3-state Potts model on the kagome lattice, with J₁, J₂ and J₃′

The infinite kagome lattice consists of the integer points (x, y) with x and y not both even, with metric R² = x² + xy + y². Each site has one of 3 colours s, and H = Σ J δ(sᵢ, sⱼ), counting each pair once, with couplings labelled by symmetry class.

class | R² | example | pairs per site
1 | 1 | (1,0) to (0,1) | 2
2 | 3 | (−1,0) to (0,1) | 2
3′ | 4 | (−1,0) to (1,0), no site at its midpoint | 1

Bound the ground-state energy per site, E₀, for (J₁, J₂, J₃′) = (−6, 4, −1), (−4, 1, 2), (6, 1, 5) and (12, 2, 3).

With spatial averages P = ⟨δ(sᵢ, sⱼ)⟩, the energy per site is E = 2J₁P₁ + 2J₂P₂ + J₃′P₃′. An inequality that holds in every state of a small cluster can be averaged over all the cluster's symmetry images. That makes it a linear constraint on these moments in any configuration, periodic or not. Below, a, b, c, … are the values on a cluster's sites, in order, and brackets give the classes of their pairs. Each step adds a constraint that the last optimum violates, and minimizes E again. The steps were picked from a wider search, with the final certificate known.

For (−6, 4, −1), E = −12P₁ + 8P₂ − P₃′. Term by term, E ≥ −13 at the moments (P₁, P₂, P₃′) = (1, 0, 1).
On the triangle a (1,0), b (−1,1), c (0,1) [ac, bc in class 1; ab in 2], weights 1, 1, −1 give ⟨Σ N²⟩ = 3 − 4P₁ + 2P₂ ≥ 1, or L₁ = 1 − 2P₁ + P₂ ≥ 0. Here N is the total weight of the sites of one colour, and 3 integers with a given sum have the least Σ N² when as equal as possible. It was −1 at the last optimum; now linear programming gives E ≥ −7 at (1/2, 0, 1).
On the right triangle a (−1,0), b (1,0), c (0,1) [bc in 1; ac in 2; ab in 3′], weights 1, −1, 1 give ⟨Σ N²⟩ = 3 − 2P₁ + 2P₂ − 2P₃′ ≥ 1, or L₂ = 1 − P₁ + P₂ − P₃′ ≥ 0. It was −1/2; now E ≥ −13/2 at (1/2, 0, 1/2).
On a (1,−1), b (−1,0), c (1,0), d (0,1) [ac, cd in 1; ab, ad, bd in 2; bc in 3′], weights 1, 1, −1, 1 give ⟨Σ N²⟩ = 4 − 4P₁ + 6P₂ − 2P₃′ ≥ 1+1, or L₃ = 1 − 2P₁ + 3P₂ − P₃′ ≥ 0. It was −1/2; now E ≥ −6 at (2/3, 1/3, 2/3).
The certificate is E + 6 = 5L₁ + L₃, in which no term is negative. From above, a search of periodic cells suggests colour 1 at (3,0), (0,1), (1,3); colour 2 at (1,1), (2,1), (1,2); otherwise colour 3, with periods (2,2), (−2,4) (9-site √3×√3 cell). Per cell 9 of 18, 0 of 18 and 0 of 9 pairs are alike, and the moments are (1/2, 0, 0), so E₀ = −6.
Relative to the ordering energy (a uniformly random configuration’s energy minus this one’s), −5/3 + 6 = 13/3, the gap went 162%, 23%, 12%, 0, and dropping one constraint reopens it to 77% (L₁) or 12% (L₃). The simpler choice of colour 1 everywhere has moments (1, 1, 1), so the certificate's nonzero term is L₃ = 1, and it lies 1 above the lower bound.

For (−4, 1, 2), E = −8P₁ + 2P₂ + 2P₃′. With L₁ to L₃, E ≥ −6 at (1, 1, 0).
On the sites of L₂, weights 1, 1, −1 give ⟨Σ N²⟩ = 3 − 2P₁ − 2P₂ + 2P₃′ ≥ 1, or L₄ = 1 − P₁ − P₂ + P₃′ ≥ 0. It was −1; now E ≥ −14/3 at (2/3, 1/3, 0).
The certificate is E + 14/3 = (10/3)L₁ + (4/3)L₄ + (2/3)P₃′. Take colour 1 at (1,0), (0,1), (1,1), (3,1), (3,2), (2,3); otherwise colour 2, with periods (4,0), (0,4) (12-site 2×2 cell). Per cell 16 of 24, 8 of 24 and 0 of 12 pairs are alike, which matches the optimum, so E₀ = −14/3.
Relative to the ordering energy, −4/3 + 14/3 = 10/3, the gap went 40%, 0, and dropping one constraint reopens it to 40% (L₁) or 40% (L₄). For general couplings the multipliers are (2J₂ − 2J₁)/3 on L₁, (−2J₁ − 4J₂)/3 on L₄ and (2J₁ + 4J₂ + 3J₃′)/3 on P₃′. Varying J₂ alone, the proof holds for 1/2 ≤ J₂ ≤ 2. Below 1/2 the structure is beaten by colour 1 everywhere, with moments (1, 1, 1). Above 2 it is beaten by colour 1 at (3,0), (0,1), (1,3); colour 2 at (1,1), (2,1), (1,2); otherwise colour 3, with periods (2,2), (−2,4) (9-site √3×√3 cell), with moments (1/2, 0, 0).

For (6, 1, 5), E = 12P₁ + 2P₂ + 5P₃′. With L₁ to L₄, E ≥ 0 at (0, 0, 0).
On the rectangle a (0,−1), b (−1,0), c (1,0), d (0,1) [ab, cd in 1; ac, bd in 2; ad, bc in 3′], unit weights give ⟨Σ N²⟩ = 4 + 4P₁ + 4P₂ + 4P₃′ ≥ 4+1+1, or L₅ = −1 + 2P₁ + 2P₂ + 2P₃′ ≥ 0. It was −1; now E ≥ 1 at (0, 1/2, 0).
On a (0,−1), b (−1,0), c (1,0), d (−1,1), e (0,1), with [ab] for δ(a, b), add these lines, whose means follow the arrows:
  2([ab] + [bd] + [ce] + [de]) → 8P₁
  2[be] + [ac] + [ad] + [cd] → 5P₂
  2([ae] + [bc]) → 4P₃′
Over 3⁵ states the least sum is 3, so L₆ = −3 + 8P₁ + 5P₂ + 4P₃′ ≥ 0. It was −1/2; now E ≥ 6/5 at (0, 3/5, 0).
On the regular hexagon a (0,−1), b (1,−1), c (−1,0), d (1,0), e (−1,1), f (0,1), add:
  2([ab] + [ac] + [bd] + [ce] + [df] + [ef]) → 12P₁
  [ad] + [ae] + [bc] + [bf] + [cf] + [de] → 6P₂
  2([af] + [be] + [cd]) → 6P₃′
Over 3⁶ states the least sum is 4, so L₇ = −2 + 6P₁ + 3P₂ + 3P₃′ ≥ 0. It was −1/5; now E ≥ 4/3 at (0, 2/3, 0).
The certificate is E − 4/3 = (2/3)L₇ + 8P₁ + 3P₃′. Take colour 1 where x − y ≡ 0, 2, 5 mod 8; colour 2 for 1, 4, 6; otherwise colour 3 (12-site cell). Per cell 0 of 24, 16 of 24 and 0 of 12 pairs are alike, which matches the optimum, so E₀ = 4/3.
Relative to the ordering energy, 19/3 − 4/3 = 5, the gap went 27%, 6.7%, 2.7%, 0, and dropping one constraint reopens it to 2.7% (L₇). As P₂ = 2/3 + (1/3)L₇ − 2P₁ − P₃′, any configuration within ε of E₀ has 2/3 − (1/3)ε ≤ P₂ ≤ 2/3 + (1/2)ε.

For (12, 2, 3), E = 24P₁ + 4P₂ + 3P₃′. With L₁ to L₇, E ≥ 9/4 at (0, 0, 3/4).
On a (−1,0), b (1,0), c (−1,1), d (0,1) [ac, bd, cd in 1; ad, bc in 2; ab in 3′], unit weights give ⟨Σ N²⟩ = 4 + 6P₁ + 4P₂ + 2P₃′ ≥ 4+1+1, or L₈ = −1 + 3P₁ + 2P₂ + P₃′ ≥ 0. It was −1/4; now E ≥ 7/3 at (0, 1/3, 1/3).
The certificate is E − 7/3 = (2/3)L₆ + (1/3)L₈ + (53/3)P₁. Take colour 1 where 2x + y ≡ 0, 2 mod 4; colour 2 for 1; otherwise colour 3 (6-site cell). Per cell 0 of 12, 4 of 12 and 2 of 6 pairs are alike, which matches the optimum, so E₀ = 7/3.
Relative to the ordering energy, 31/3 − 7/3 = 8, the gap went 1.0%, 0, and dropping one constraint reopens it to 1.0% (L₈). Dropping just L₆ costs nothing. For general couplings the multipliers are (2J₃′ − 2J₂)/3 on L₆, (8J₂ − 5J₃′)/3 on L₈ and (6J₁ − 8J₂ − J₃′)/3 on P₁. Varying J₂ alone, the proof holds for 15/8 ≤ J₂ ≤ 3. Above 3 the structure is beaten by colour 1 at (1,0); colour 2 at (1,1); otherwise colour 3, with periods (2,0), (0,2) (3-site cell), with moments (0, 0, 1).

The searches whose results were kept took 0.1 s, with candidate clusters and inequalities already listed.